Six bosons on Haldane's sphere at 2l = 5 with V₀ repulsion

N = 6 bosons share the 6 orbitals of one Landau level on a sphere, a finite shell with l = 5/2. That is one flux quantum below the value 2l = (3/2) N − 3 of Jain's ν = 2/3 state. With n_m the number of pairs of angular momentum 2l − m (m even), and Haldane's pseudopotentials V_m as coefficients,
H = n₀.
Bound the ground-state energy E.

After allowing for any numerical error, bounds are rounded outwards (lower ones down, upper ones up), and the certificate's constant down. Gaps come from the printed numbers.

The 3 numbers n_m ≥ 0 sum to 15. Spread evenly over the pair states they give 7.86, the mean energy of all 462 states. The occupations 200040 of the L_z orbitals give E ≤ 4.72. An unrestricted condensate (30 ms) gives E ≤ 5.66. The best vector in 32 occupation states (5 ms) gives E ≤ 3.28. Gaps to the best upper bound are given as shares of the 4.58 gained below that mean.

Minimizing ⟨H⟩ over mean n_m, under conditions that every state obeys, bounds E from below. The rank-k density multipole has the square G_k = 6 + 2 Σ R_k(m) n_m ≥ 0, where the 6j symbol in R_k(m) = 6(−1)^m{5/2 5/2 5−m; 5/2 5/2 k} makes it a polynomial in x = (5 − m)(6 − m)/17.5 − 1: R₁ = x, R₂ = (105 x² + 6 x − 35)/64.
With G₁ alone, the minimum 1.66 has n₀ = 5/3 and n₂ = 40/3, where R₁ ≈ 0.714, −0.314 and G₁ = 0. Dually, with rounded multipliers, every V_m ≥ 0.3055 + 0.9722 R₁, and Σ R_k n_m ≥ −3, so E ≥ 15·0.3055 − 3·0.9722 ≥ 1.66.
With G₁ and G₂ alone, the minimum 2.38 has n₀ = 50/21, n₂ = 34/3 and n₄ = 9/7, where R₂ ≈ 0.357, −0.414, 0.657 and G₁ = G₂ = 0. Dually, again with rounded multipliers, every V_m ≥ 0.3716 + 0.6944 R₁ + 0.3704 R₂, so E ≥ 15·0.3716 − 3·1.0648 ≥ 2.37.
Each row gives the bound, and the multipole that its minimum violates most, both from unrounded n_m.
conditions | E ≥ | gap | worst multipole | time
G_k, k ≤ 1 | 1.66 | 35% | G₂ = −3.9 | <1 ms
G_k, k ≤ 2 | 2.38 | 20% | all ≥ 0 | <1 ms

A rounded certificate for the full linear program subtracts
0.347 G₁ + 0.185 G₂
from H, leaving the constant −3.1920 and pair energies ≥ 0.3714. So E ≥ 15·0.3714 − 3.1920 ≥ 2.37. The best trial state's excess of 0.91 over that sits, by unrounded values, in G₂ (91%) and G₁ (9%). The unrounded certificate, which isn't printed, proves the stronger 2.38.

In all, 2.38 ≤ E ≤ 3.28, with the lower bound from the unrounded certificate.

The mean n_m at each optimum, and the structure factor from all the unrounded n_m (uncertified):
m | x | spread evenly | linear program | best trial
0 | 0.71 | 7.86 | 2.38 | 3.28
2 | −0.31 | 5.00 | 11.33 | 9.02
4 | −0.89 | 2.14 | 1.29 | 2.70
G_k/6 for k = 1, …, 5, linear program: 0, 0, 2.38, 2.67, 1.76.
Best trial: 0.04, 0.74, 1.98, 2.26, 2.00.

With the same H and other fluxes:
2l | E ≥ | E ≤
3 | 6.00 | 6.21
4 | 3.85 | 3.86
5 | 2.38 | 3.28
6 | 1.40 | 2.18
The cusp E(4) + E(6) − 2E(5) lies between −1.31 and 1.28, which leaves its sign open.